Choosing operators to bound an observable: two Cr–N π bonds and one lone pair of CrON⁻ with its Cr–O bond stretched to 2.60 Å

CrON⁻, linear at the metal, with its Cr–O bond stretched from 1.63 to 2.60 Å. It lies along z. Bond lengths in Å: Cr–N 1.60. We keep 6 electrons in 5 localized RHF/def2-SVP orbitals, and freeze the other 34. Filled in the mean field: 1 = πy(Cr–N), 2 = πx(Cr–N), 3 = px(O). Empty: 4 = πy*(Cr–N), 5 = πx*(Cr–N).

Let a_p and b_p remove an up and a down electron from orbital p, and E_pq = a_p†a_q + b_p†b_q. Then H = Σ h_pq E_pq + ½ Σ (pq|rs) (E_pq E_rs − δ_qr E_ps) is defined by these rounded integrals, with h_pq = h_qp and (pq|rs) = (qp|rs) = (rs|pq). Any others are set to zero. That can drop small repulsion integrals, apart from their mean field, which we add to h. With that and the rounding, this H is only a model of the active space. Energies are in millihartree.
h11 = −2028, h22 = −2028, h33 = −1497, h44 = −1546, h55 = −1545, h14 = 155, h23 = 2, h25 = 155, h35 = 1
(11|11) = 546, (11|22) = 498, (11|33) = 137, (11|44) = 422, (11|55) = 402, (22|22) = 546, (22|33) = 137, (22|44) = 402, (22|55) = 422, (33|33) = 751, (33|44) = 195, (33|55) = 196, (44|44) = 648, (44|55) = 603, (55|55) = 648
(12|12) = 24, (14|14) = 104, (15|15) = 8, (24|24) = 8, (25|25) = 104, (35|35) = 3, (45|45) = 23
(11|14) = −81, (11|25) = −66, (11|35) = −9, (22|14) = −66, (22|23) = 2, (22|25) = −81, (22|35) = −10, (33|14) = 25, (33|25) = 25, (33|35) = 35, (44|14) = 96, (44|23) = −3, (44|25) = 86, (44|35) = −16, (55|14) = 86, (55|23) = −4, (55|25) = 96, (55|35) = −18
(12|15) = −7, (12|24) = −7, (12|45) = 10, (14|23) = −2, (14|25) = 88, (14|35) = −3, (15|24) = 8, (15|45) = 5, (23|25) = −3, (24|45) = 5, (25|35) = −4

E₀ is the lowest energy of this finite-basis H for 6 electrons with total spin 0. ⟨H⟩ is linear in the moments γ_pq = ⟨E_pq⟩ and Γ(pq|rs) = ⟨E_pq E_rs⟩ − δ_qr γ_ps, the spin-free one- and two-electron reduced density matrices (RDMs). As H is real, we can take the state to be real, with γ_pq = γ_qp and Γ(pq|rs) = Γ(rs|pq) = Γ(qp|sr). Minimizing ⟨H⟩ over all values of the moments that meet a chosen set of necessary conditions is a semidefinite program, and gives a lower bound (the variational 2-RDM method, or bootstrap).

Our operators are the excitations E_pq, the triplet excitations M_pq = √6 b_p†a_q, the singlet pairs S_pq = b_q a_p + b_p a_q, the triplet pairs T_pq = √6 a_q a_p, the hole pairs S† and T†, and c_p = √2 a_p and c†. The square roots only clear fractions. Averaging a state over all directions of its spin leaves γ and Γ unchanged, so we always do so, for trial states too. Then γ and Γ determine the averages of our operators' products. Normal ordering gives
⟨E_pq†E_rs⟩ = δ_pr γ_qs + Γ(qp|rs)
⟨M_pq†M_rs⟩ = 3δ_pr γ_qs − Γ(qp|rs) − 2Γ(qs|rp)
⟨S_pq†S_rs⟩ = Γ(pr|qs) + Γ(ps|qr)
⟨T_pq†T_rs⟩ = Γ(pr|qs) − Γ(ps|qr)
For holes, add 2δ_pq w_rs + 2δ_rs w_pq − δ_ps w_rq − δ_rq w_ps to each Γ(pq|rs), where w = δ − γ.

The N-representability conditions that we impose are:
- Sum rules, two for the number of electrons and one for the total spin: Σ γ_pp = 6, Σ_r Γ(pq|rr) = 5γ_pq and Σ_r Γ(pr|rq) = −γ_pq.
- Box bounds: 0 ≤ γ_pp ≤ 2, 0 ≤ Γ(pp|qq) ≤ 4, and any other γ is within ±1 and Γ within ±2.
- ⟨A†A⟩ ≥ 0 for each single operator A above.
- The square O†O has ⟨O†O⟩ ≥ 0 for every real combination O of the operators in a chosen basis, so that their moment matrix ⟨A†B⟩ is positive semidefinite. It has a block for each type of operator, and the constant 1 counts as type E. Complete blocks give the P (S, T), Q (S†, T†) and G (E, M) conditions.

This H is small enough to diagonalize, so we do that first. To make a trial state, we take the main kets of the exact lowest state, and optimize and round their amplitudes. This trial state, which we don't normalize, gives an upper bound. In its kets, pq creates the singlet pair a_p†b_q† + a_q†b_p†, and pp creates a_p†b_p†.
ψ = 500|11 22 33⟩ − 58|11 33 55⟩ − 58|22 33 44⟩ − 44|14 25 33⟩ + 31|11 25 33⟩ + 31|14 22 33⟩ + 18|14 33 55⟩ + 18|25 33 44⟩ + 5|12 33 45⟩ − 4|11 33 44⟩ − 4|22 33 55⟩ − 2|33 44 55⟩
Its energy is U ≈ −6278.831, and its correlation energy, counted from its first ket, is 56. The orbitals hold 1.93, 1.93, 2.00, 0.07 and 0.07 electrons. By the gap we mean U minus the lower bound, and by a gain or loss a rise or fall of the lower bound. We also solve with complete blocks beforehand, and use that bound and E₀ to judge our progress and decide when to stop.

We want to bound X = −0.25Γ(11|44) − 0.5Γ(14|41) in the lowest state with this number and spin. It is the correlation of the spins in orbitals 1 and 4, ⟨s_1·s_4⟩, and is −0.0310 in ψ. That lowest state has ⟨H⟩ ≤ U, so we add that to the conditions, and find the least and the greatest X that they allow. We start from 73 operators, add 2 by a greedy search for the energy's bound, and drop 38 that add little to it. That gives this basis:
Block E: all but E13, E23, E31, E33, E34, E43 and E53
Block S: S11, S14, S22, S44, S55
Block S†: all but S13†, S23†, S33†, S34† and S35†
Block T†: T12†, T24†, T45†

We first find the interval that complete blocks allow, so that we can stop if ours gets nearly as narrow. At each step we look for single operators or groups of up to three that would rule out the solution at either end, and shortlist them by cheap estimates that use ψ. We try each candidate by solving for both ends again, and keep the one that narrows the interval most per operator. Those that we show or work through are picked afterwards: the winner, the best for each end and for the energy, and a sample that favours the better ones. We give each with the lowest eigenvalue that its block would have at each end's solution, and with what it would gain for the energy's own lower bound. The ends are rounded outwards, and their rises and falls follow from the rounded ends. Choices are made before rounding, and ties or very near ties are broken arbitrarily. Gains, losses and computed bounds follow from the rounded gaps, so a very small gain or loss shows as zero. Moments, matrix entries, weights and other diagnostics are each rounded from unrounded values, so they can disagree in the last digits, or show as zero when small. Numbers are computed in floating point unless they are called proved. Proved bounds are also rounded outwards, and the proof rounds U up. By the minimizer we mean the optimal moments, taken near their analytic centre if they aren't unique.

Step 1. Now −0.0774 ≤ X ≤ −0.0015, and the gap is 7.43. We try 21 candidates, and show 6.
The solution with the least X has Γ(35|35) = −2 (0.00 in ψ; coefficient 3 in ⟨H⟩, counting every term with this moment), γ33 = 2.00, γ55 = 0.09 and Γ(35|53) = −0.09. For O = E35 + 0.6 E53,
⟨O†O⟩ = [γ55 + Γ(35|53)] + 0.36[γ33 + Γ(35|53)] + 1.2Γ(35|35) = 0.00 + 0.69 − 2.40 = −1.71, against 0.69 in ψ.
add | eigenvalue at the least X | at the greatest | rise of the least X | fall of the greatest | gain for the energy
E34 | −0.10 | −0.085 | 0.0000 | 0.0000 | 0.00
E53 | −1.3 | −1.3 | 0.0310 | 0.0155 | 6.22
M11, M44 | −0.016 | −0.00062 | 0.0006 | 0.0000 | 0.00
M15, M42 | 0.050 | −0.029 | 0.0000 | 0.0011 | 0.00
S33 | −2.4 | −2.5 | 0.0246 | 0.0108 | 5.17
S33† | −2.6 | −2.6 | 0.0296 | 0.0141 | 5.99
We keep E53, which moves an electron from px(O) to πx*(Cr–N).

Step 2. Now −0.0464 ≤ X ≤ −0.0170, and the gap is 1.207. We try 21 candidates, and show 8.
The solution with the greatest X has Γ(22|23) = −0.05 (0.00 in ψ; coefficient 4 in ⟨H⟩). For A = M32, B = M22 and C = M35,
⟨A†A⟩ = 3γ22 − 2Γ(22|33) − Γ(23|32) = 0.00
⟨A†B⟩ = −3Γ(22|23) = 0.15, ⟨B†B⟩ = 3γ22 − 3Γ(22|22) = 0.11
⟨A†C⟩ = 3γ25 − Γ(23|35) − 2Γ(25|33) = 0.00, ⟨B†C⟩ = −Γ(22|35) − 2Γ(23|52) = −0.07, ⟨C†C⟩ = 3γ55 − 2Γ(33|55) − Γ(35|53) = 0
So O = A − 0.8B − 0.5C has ⟨O†O⟩ = −0.23, against 0.080 in ψ.
add | at the least | at the greatest | rise | fall | energy
E23 | −0.023 | −0.022 | 0.0023 | 0.0015 | 0.277
E43 | −0.000010 | −0.000016 | 0.0000 | 0.0000 | 0.000
M22, M32, M35 | −0.13 | −0.12 | 0.0021 | 0.0014 | 0.261
S23 | −0.000023 | −0.00063 | 0.0000 | 0.0000 | 0.000
S33 | −0.000023 | −0.00044 | 0.0000 | 0.0000 | 0.000
S34† | −0.084 | −0.067 | 0.0000 | 0.0000 | 0.000
T23†, T25† | −0.059 | −0.049 | 0.0011 | 0.0006 | 0.126
T23†, T25†, T35† | −0.11 | −0.092 | 0.0028 | 0.0019 | 0.334
We keep E23, which moves an electron from px(O) to πx(Cr–N).

Step 3. Now −0.0441 ≤ X ≤ −0.0185, and the gap is 0.930. We try 22 candidates, and show 7.
The solution with the least X has Γ(22|23) = −0.018 (0.000 in ψ; coefficient 4 in ⟨H⟩) and Γ(22|33) = 3.840 (3.857 in ψ). For A = S23†, B = S22† and C = S55†,
⟨A†A⟩ = 2 − γ22 − γ33 + Γ(22|33) + Γ(23|32) = 0
⟨A†B⟩ = −2γ23 + 2Γ(22|23) = −0.024, ⟨B†B⟩ = 4 − 4γ22 + 2Γ(22|22) = 0.061
⟨A†C⟩ = 2Γ(25|35) = 0.04, ⟨B†C⟩ = 2Γ(25|25) = −0.40, ⟨C†C⟩ = 4 − 4γ55 + 2Γ(55|55) = 3.75
So O = A + 0.6B + 0.06C has ⟨O†O⟩ = −0.017, against 0.0055 in ψ.
add | at the least | at the greatest | rise | fall | energy
E13 | −0.00071 | −0.00019 | 0.0000 | 0.0000 | 0.000
M12, M15, M42 | 0.0031 | −0.017 | 0.0000 | 0.0009 | 0.008
S23 | −0.000052 | −0.00046 | 0.0000 | 0.0000 | 0.000
S23† | −0.018 | −0.016 | 0.0006 | 0.0005 | 0.079
S25 | −0.0062 | −0.0079 | 0.0004 | 0.0007 | 0.064
T13† | −0.011 | −0.012 | 0.0000 | 0.0000 | 0.000
T15† | −0.00038 | −0.0059 | 0.0000 | 0.0007 | 0.009
We keep S23†, which puts a singlet pair into πx(Cr–N) and px(O).

Step 4. Now −0.0435 ≤ X ≤ −0.0190, and the gap is 0.851. We try 21 candidates, and show 5.
The solution with the greatest X has γ11 = 1.938 (1.928 in ψ) and Γ(12|45) = −0.014 (−0.003 in ψ; coefficient 20 in ⟨H⟩). For A = T14† and B = T25†,
⟨A†A⟩ = 6 − 3γ11 − 3γ44 + Γ(11|44) − Γ(14|41) = 0
⟨A†B⟩ = Γ(12|45) − Γ(15|42) = −0.013, ⟨B†B⟩ = 6 − 3γ22 − 3γ55 + Γ(22|55) − Γ(25|52) = 0.007
So O = A + 0.8B has ⟨O†O⟩ = −0.016, against 0.0001 in ψ.
add | at the least | at the greatest | rise | fall | energy
S25 | −0.0060 | −0.0082 | 0.0005 | 0.0007 | 0.070
S13† | −0.010 | −0.0065 | 0.0000 | 0.0000 | 0.000
T14†, T25† | −0.0013 | −0.010 | 0.0001 | 0.0004 | 0.013
T15† | −0.00056 | −0.0053 | 0.0001 | 0.0007 | 0.006
T34† | −0.0010 | −0.000033 | 0.0000 | 0.0000 | 0.000
We keep S25, which takes a singlet pair from πx(Cr–N) and πx*(Cr–N).

Step 5. Now −0.0430 ≤ X ≤ −0.0197, and the gap is 0.781. We try 21 candidates, and show 8.
The solution with the greatest X has γ11 = 1.938 (1.928 in ψ) and Γ(11|25) = 0.194 (0.169 in ψ; coefficient −132 in ⟨H⟩). For A = T12†, B = T15† and C = T45†,
⟨A†A⟩ = 6 − 3γ11 − 3γ22 + Γ(11|22) − Γ(12|21) = 0.0370
⟨A†B⟩ = −3γ25 + Γ(11|25) − Γ(12|51) = 0.0570, ⟨B†B⟩ = 6 − 3γ11 − 3γ55 + Γ(11|55) − Γ(15|51) = 0.148
⟨A†C⟩ = Γ(14|25) − Γ(15|24) = −0.388, ⟨B†C⟩ = −3γ14 + Γ(14|55) − Γ(15|54) = −0.16, ⟨C†C⟩ = 6 − 3γ44 − 3γ55 + Γ(44|55) − Γ(45|54) = 5.65
So O = A − 0.3B + 0.06C has ⟨O†O⟩ = −0.0043, against 0.0012 in ψ.
add | at the least | at the greatest | rise | fall | energy
M35, M55 | −0.0010 | −0.00076 | 0.0001 | 0.0001 | 0.015
S12, S24, S45 | −0.0019 | −0.010 | 0.0001 | 0.0008 | 0.000
S33† | −0.0074 | −0.0055 | 0.0001 | 0.0002 | 0.019
S34† | −0.013 | −0.010 | 0.0000 | 0.0000 | 0.000
T14, T25 | −0.00029 | −0.012 | 0.0000 | 0.0003 | 0.025
T15† | −0.00090 | −0.0039 | 0.0001 | 0.0005 | 0.000
T25†, T35† | −0.016 | −0.010 | 0.0002 | 0.0001 | 0.017
T34† | −0.0011 | −0.000012 | 0.0000 | 0.0000 | 0.000
We keep T15†, which puts a triplet pair into πy(Cr–N) and πx*(Cr–N).

Step 6. Now −0.0429 ≤ X ≤ −0.0202, and the gap is 0.781. We try 19 candidates, and show 6.
The solution with the least X has Γ(23|23) = −0.004 (0.000 in ψ; coefficient 0 in ⟨H⟩) and Γ(22|22) = 1.873 (1.887 in ψ). For A = S33†, B = S22† and C = S55†,
⟨A†A⟩ = 4 − 4γ33 + 2Γ(33|33) = 0
⟨A†B⟩ = 2Γ(23|23) = −0.0083, ⟨B†B⟩ = 4 − 4γ22 + 2Γ(22|22) = 0.061
⟨A†C⟩ = 2Γ(35|35) = −0.032, ⟨B†C⟩ = 2Γ(25|25) = −0.40, ⟨C†C⟩ = 4 − 4γ55 + 2Γ(55|55) = 3.75
So O = A + 0.5B + 0.06C has ⟨O†O⟩ = −0.0074, against 0.0039 in ψ.
add | at the least | at the greatest | rise | fall | energy
S23 | −0.000046 | −0.00021 | 0.0000 | 0.0000 | 0.001
S13† | −0.0094 | −0.0060 | 0.0000 | 0.0000 | 0.000
S33† | −0.010 | −0.0045 | 0.0002 | 0.0001 | 0.019
S35† | −0.0029 | −0.00092 | 0.0000 | 0.0000 | 0.003
T13† | −0.0028 | −0.0040 | 0.0000 | 0.0000 | 0.000
T23†, T25† | −0.0052 | −0.0026 | 0.0001 | 0.0001 | 0.008
We keep S33†, which puts a singlet pair into px(O).

Step 7. Now −0.0427 ≤ X ≤ −0.0203, and the gap is 0.762. We try 17 candidates, and show 9.
The solution with the greatest X has Γ(44|55) = 0.030 (0.042 in ψ) and Γ(15|54) = 0.015 (0.024 in ψ; coefficient 10 in ⟨H⟩). For A = S45, B = S15 and C = S12,
⟨A†A⟩ = Γ(44|55) + Γ(45|54) = 0.0206
⟨A†B⟩ = Γ(14|55) + Γ(15|54) = −0.0285, ⟨B†B⟩ = Γ(11|55) + Γ(15|51) = 0.046
⟨A†C⟩ = Γ(14|25) + Γ(15|24) = −0.188, ⟨B†C⟩ = Γ(11|25) + Γ(12|51) = 0.101, ⟨C†C⟩ = Γ(11|22) + Γ(12|21) = 1.90
So O = A + 0.4B + 0.1C has ⟨O†O⟩ = −0.0054, against 0.00078 in ψ.
add | at the least | at the greatest | rise | fall | energy
E34 | −0.0086 | −0.0061 | 0.0000 | 0.0000 | 0.000
S12, S15, S45 | −0.0033 | −0.0055 | 0.0003 | 0.0003 | 0.043
S33 | −0.000002 | −0.000008 | 0.0000 | 0.0000 | 0.000
S35 | −0.000047 | −0.00022 | 0.0000 | 0.0000 | 0.000
S13† | −0.0090 | −0.0060 | 0.0000 | 0.0000 | 0.000
S34† | −0.010 | −0.0075 | 0.0000 | 0.0000 | 0.000
S35† | −0.0038 | −0.0015 | 0.0000 | 0.0001 | 0.005
T14†, T25† | −0.0020 | −0.0081 | 0.0001 | 0.0002 | 0.032
T25†, T35† | −0.012 | −0.0087 | 0.0001 | 0.0001 | 0.017
We keep S12, S15 and S45.

We have added 9 operators. We stop here, because little is left to gain in this way. A greedy search for the energy's bound, in which we allow larger groups, would have added E23, E31, E34, E53, S25, S13†, S23†, S33† and S34† instead.
basis | least X | greatest X | energy's gap
chosen for X | −0.0424 | −0.0206 | 0.719
chosen for the energy | −0.0421 | −0.0202 | 0.666
complete | −0.0418 | −0.0213 | 0.645

For a proof, we bound H + fX from below with our basis, where 1/|f| is about the multiplier of the energy condition at each end. The certificates, rounded to rational numbers and verified in exact arithmetic, prove that in every state with this number and spin:
⟨H⟩ + 110X ≥ −6283.488, so ⟨H⟩ ≤ −6278.831 gives X ≥ −0.0424.
⟨H⟩ − 160X ≥ −6275.523, so ⟨H⟩ ≤ −6278.831 gives X ≤ −0.0206.
So we have proved −0.0424 ≤ X ≤ −0.0206 in the lowest state of this H with this number and spin. The exact state from our earlier diagonalization has X ≈ −0.0310.